Young-diagram inequalities for the SU(4) strip of corner-sharing triangles with pendant sites

For each n ∈ ℤ, the sites aₙ, bₙ and cₙ have four states (colours), P swaps two sites, and

H = Σₙ [−2 [P(aₙ, bₙ) + P(bₙ, aₙ₊₁)] + 2 P(aₙ, aₙ₊₁) + P(bₙ, cₙ)].

Bound the ground-state energy per cell, e, in exact rationals.

Bounds and percentage ranges are rounded outwards (lower ends down, upper ends up). The gap and percentages come from the printed bounds.

Averaged over n, let x = ⟨P(aₙ, bₙ) + P(bₙ, aₙ₊₁)⟩/2, y = ⟨P(aₙ, aₙ₊₁)⟩ and z = ⟨P(bₙ, cₙ)⟩, so that e = −4x + 2y + z. A block here is two groups of sites, with one coupling inside each and one between them. The sum P(A) of all swaps in a group equals Σ(column − row) over the boxes of its Young diagram, which has at most four rows and is written by row lengths. The swaps across are P(A; B) = P(A ∪ B) − P(A) − P(B), and α⊗β → γ gives the diagrams of A, B and A ∪ B. A block's lowest level, averaged over its images under the lattice's symmetries, is a linear inequality on the means, and a linear program combines these.

Single bonds give x ≤ 1, y ≥ −1 and z ≥ −1, so e ≥ −4 − 2 − 1 = −7.

Blocks of three sites:
- −2P(a₁, a₂; b₁) + P(a₁, a₂) is least for [11]⊗[1] → [21], at −2(0 + 1) + (−1) = −3, tied with [2]⊗[1] → [3], so −4x + y ≥ −3 (the last optimum had −5).
Then e = (−4x + y) + y + z ≥ −3 − 1 − 1 = −5. An optimal point is x = 1/2, y = −1, z = −1. Such blocks of four, five or six gain nothing in x, y and z alone.

All two-group blocks of up to six among seven consecutive sites (ordered a₁, b₁, c₁, a₂, …), with 13 unknowns, stay at −5.

From above, take products of antisymmetrized blocks. A swap is −1 inside one, and between blocks its mean is the chance of equal colours. Periods of 1, 2, 3 and 4 cells were searched.
- Single sites, repeated every cell: give colour 1 to a₁, b₁ and colour 2 to c₁. Then x = 1, y = 1 and z = 0, so e ≤ −2.
- Pairs, repeated every two cells: antisymmetrize a₁a₂ in colours {1, 2}, b₁c₁ in colours {1, 2} and b₂c₂ in colours {1, 2}. Then x = 1/2, y = (−1 + 1/2)/2 = −1/4 and z = −1, so e ≤ −7/2 = −3.5.
- Up to four sites: nothing lower was found.

Numerically, weighted clusters of 8 sites certify e ≥ −4.751 (2 s for the best cluster tried), and a matrix-product state of bond dimension 32 certifies e ≤ −4.384 (10 s). The gap between the rational bounds −5 and −7/2 is 1.50, about 36% of the best upper bound's depth below the infinite-temperature energy of −0.25. By the numerical bounds, the rational lower bound's own error is 16 to 42% of that gap.

The matrix-product state has x = 0.518, y = −0.684 and z = −0.943 (uncertified).